O(4) quantum rotors on the tetragonal lattice

Each site of the infinite tetragonal lattice (square layers directly above one another) has a unit vector n with 4 components, whose squared angular momentum L² has levels l(l + 2). A site has 4 in-plane bonds and 2 interlayer bonds.
H = ½ Σ L_i² − 6 Σ_in-plane n_i·n_j − (3/2) Σ_interlayer n_i·n_j.
Bound the ground-state energy per site, e.

Bounds are rounded outwards (lower ones down, upper ones up). Gaps come from the printed bounds.

Write the coupling as −(27/2)n·γn, where the matrix γ has 2/9 on in-plane bonds and 1/18 on interlayer bonds. Then −1 ≤ γ ≤ 1, and dropping L² gives e ≥ −27/2. Next give each bond the share |γ_ij| of its ends' kinetic energy. Its ground state is rotation invariant, and there it is |γ_ij| times the pendulum L² − 27 cos θ, with cos θ = n_i·n_j, which is tridiagonal on the zonal harmonics C_l, since cos θ C_l = ((l + 2)C_(l+1) + l C_(l−1))/(2l + 2). Its off-diagonal entries are negative, so putting any positive numbers in place of the C_l bounds it by the least ratio of a row's value to its C_l. Successive ratios C_l/C_(l−1) = 0.641, 0.483, 0.369, 0.288, 0.232, 0.232, 1, 1, … give at least −17.32. The shares add up to ½ per site, so e ≥ −8.660.

Completing a square gives L_i² ≥ div F_i − F_i² for any tangent field F_i. For a matrix B = b(γ), let F_i be the part of (Bn)_i tangent to the sphere, and s = n_i·(Bn)_i. Then L_i² ≥ 3(B_ii − s) + s² − (Bn)_i², and s² − 3s ≥ −9/4. What is left of H is a quadratic form in unit vectors, which its extreme eigenvalue bounds, so
e ≥ (3/2) tr b − 9/8 − ½ max(b² + 27γ),
with the trace taken per site and the maximum over −1 ≤ γ ≤ 1. Closed walks, with steps u = 2/9 and v = 1/18, give tr γ² = 4u² + 2v² = 11/54, tr γ⁴ = 36u⁴ + 48u²v² + 6v⁴ = 185/1944 and tr γ⁶ = 400u⁶ + 1080u⁴v² + 360u²v⁴ + 20v⁶ ≈ 0.0565, while tr γ = tr γ³ = tr γ⁵ = 0.
b = 4.11 − 3.28γ has tr b = 4.11 and b² + 27γ = 16.8921 + 0.0384γ + 10.7584γ² ≤ 27.689, so e ≥ −8.805.
b = 5.15 − 3.09γ − 1.75γ² has tr b ≈ 4.79352 and b² + 27γ = 26.5225 − 4.827γ − 8.4769γ² + 10.815γ³ + 3.0625γ⁴ ≤ 27.097, so e ≥ −7.484.
b = 5.2 − 2.59γ − 1.42γ² − 0.98γ³ has tr b ≈ 4.91074 and b² + 27γ = 27.04 + 0.064γ − 8.0599γ² − 2.8364γ³ + 7.0928γ⁴ + 2.7832γ⁵ + 0.9604γ⁶ ≤ 27.045, so e ≥ −7.282.
The spherical model's b = √(27 − 27γ) has tr b ≥ 5.0317 by Gauss quadrature, so e ≥ −7.078, which is the spin-wave energy less 9/8.

From above, independent rotors with |ψ|² = exp(κ cos θ) have ⟨cos θ⟩ = m(κ) = I₂(κ)/I₁(κ) and energy (3/8)κm − (27/2)m². At κ = 9.2, m = 0.84195 and e ≤ −6.665. The bound from a Jastrow state, |ψ|² = exp(−0.26 × potential energy), is only −1.760.

The table collects the lower bounds, by the degree of b. Gaps to −6.665 are relative to the best trial state's |e|, 6.665.
method | e ≥ | gap | seconds
single bonds | −8.660 | 30% | –
degree 1 | −8.805 | 32% | 0.005
degree 2 | −7.484 | 12% | 0.007
degree 3 | −7.282 | 9.3% | 0.009
degree 5 | −7.135 | 7.1% | 0.02
degree 8 | −7.090 | 6.4% | 0.07
square root | −7.078 | 6.2% | 0.1
So −7.078 ≤ e ≤ −6.665. Second-order perturbation theory gives −(2 × 36 + 9/4)/12 ≈ −6.188, above a trial state. Spin waves give −27/2 + 3/2 × 5.032 ≈ −5.95, above a trial state.
The structure factor S(k) averages to n² = 1 over the zone. For k ≠ 0, reflection positivity caps each component's susceptibility at 1/ε, with ε = 27(1 − γ(k)), and its double commutator with H is 3/4. So S(k) ≤ ½√(12/ε), whose average is at most ½√12 × 0.222. The rest, at least 0.61, must sit at k = 0, which proves long-range order.

With the coupling scaled, and the better lower bound's gap relative to the size of the upper bound:
factor | e ≥ (bonds) | e ≥ (square root) | e ≤ | state | gap
1/8 | −0.410 | −0.144 | −0.082 | Jastrow | 76%
1/4 | −1.290 | −0.727 | −0.478 | product | 52%
1/2 | −3.53 | −2.54 | −2.21 | product | 15%
2 | −19.88 | −17.46 | −16.92 | product | 3.2%
4 | −43.68 | −40.03 | −39.35 | product | 1.7%
16 | −194.70 | −186.94 | −185.76 | product | 0.64%